Gap of an XYZ ferromagnet at its factorizing field on the honeycomb lattice with a site on every edge

Spins ½ sit on the honeycomb lattice with a site on every edge (each corner site has 3 neighbours; each edge site has 2 neighbours). H sums a term h over the bonds: P + (2/3)Q, where P projects on 2|↑↑⟩ − 3|↓↓⟩ and Q on the singlet. Bound the least nonzero level Δ in the limit of large tori.

All bounds are rounded outwards (lower ones down, upper ones up). The percentage width comes from the printed bounds.

In Pauli matrices, h = 5/12 − (31/78)XX′ + (5/78)YY′ + (1/12)ZZ′ − (5/52)(Z + Z′). The two uniform products of |↑⟩ ± (√6/3)|↓⟩ have zero energy, and overlap by 1/5 per site.

Upper bounds. Call one ground state's spin 0 and the orthogonal spin 1. Then h gives 01 the energy 31/39 and 11 the energy 1/13, with amplitude 5/39 for 01 ↔ 10 and −√6/13 for 01 ↔ 11. Waves of a few flips become orthogonal to both ground states on large tori. One flip spread evenly over all sites costs 12/5 × 12/13 = 144/65. The normalized uniform waves of one flip on corner sites, one flip on edge sites and two on bonds have the matrix [[31/13,5√6/39,−3√2/13], [5√6/39,62/39,−2√3/13], [−3√2/13,−2√3/13,32/13]], whose lowest level gives Δ ≤ 1.46. The best one-flip Bloch wave found gives Δ ≤ 1.49. Bloch waves of all configurations within 1, 2 moves of one flip (11, 29 per cell, 0.02 s) give 1.46, 1.45, and 95.2% of the best one's weight is on single flips. Allowing up to 5 moves gains nothing in the first 3 digits.

Lower bounds come from H² ≥ γH. In H², products of disjoint bonds are ≥ 0, and adjacent ones obey {h,h′} ≥ −c(h + h′), with c set by the worse parity sector of three spins:
on ↓↑↑, ↑↓↑, ↑↑↓, ↓↓↓: h + h′ = [[25,−13,0,−18], [−13,26,−13,0], [0,−13,25,−18], [−18,0,−18,54]]/39, {h,h′} = [[312,−325,493,−720], [−325,338,−325,468], [493,−325,312,−720], [−720,468,−720,1458]]/1521, c = 181/975
Also (2/3)h ≤ h² ≤ h. So each bond is left with γ = 2/3 − 3 × 181/975, and Δ ≥ 107/975.

Knabe's argument squares the star of bonds at each site, which counts each adjacent pair once and each h² twice. The star of 3 at corner sites has gap (65 − 8√22)/39 ≥ 0.704 and the star of 2 at edge sites has gap 25/39. Then each bond is left with γ = 0.704 + 25/39 − 1, and Δ ≥ 0.345.

A semidefinite program instead splits H² − γH, sharing out its nearby products and each P and Q among clusters so that every cluster's operator is ≥ 0:
clusters added | shapes so far | unknown weights | Δ ≥ | seconds
three connected sites | 2 | 4 | 0.269 | 0.02
a site with its neighbours and all their mutual bonds | 3 | 7 | 0.532 | 0.04
all connected sets of 4 | 4 | 16 | 0.556 | 0.05
all connected sets of 5 | 7 | 42 | 0.575 | 0.1
Without the products of disjoint bonds, the last row would give 0.548.

So 0.575 ≤ Δ ≤ 1.45, a width of 60% of the upper bound.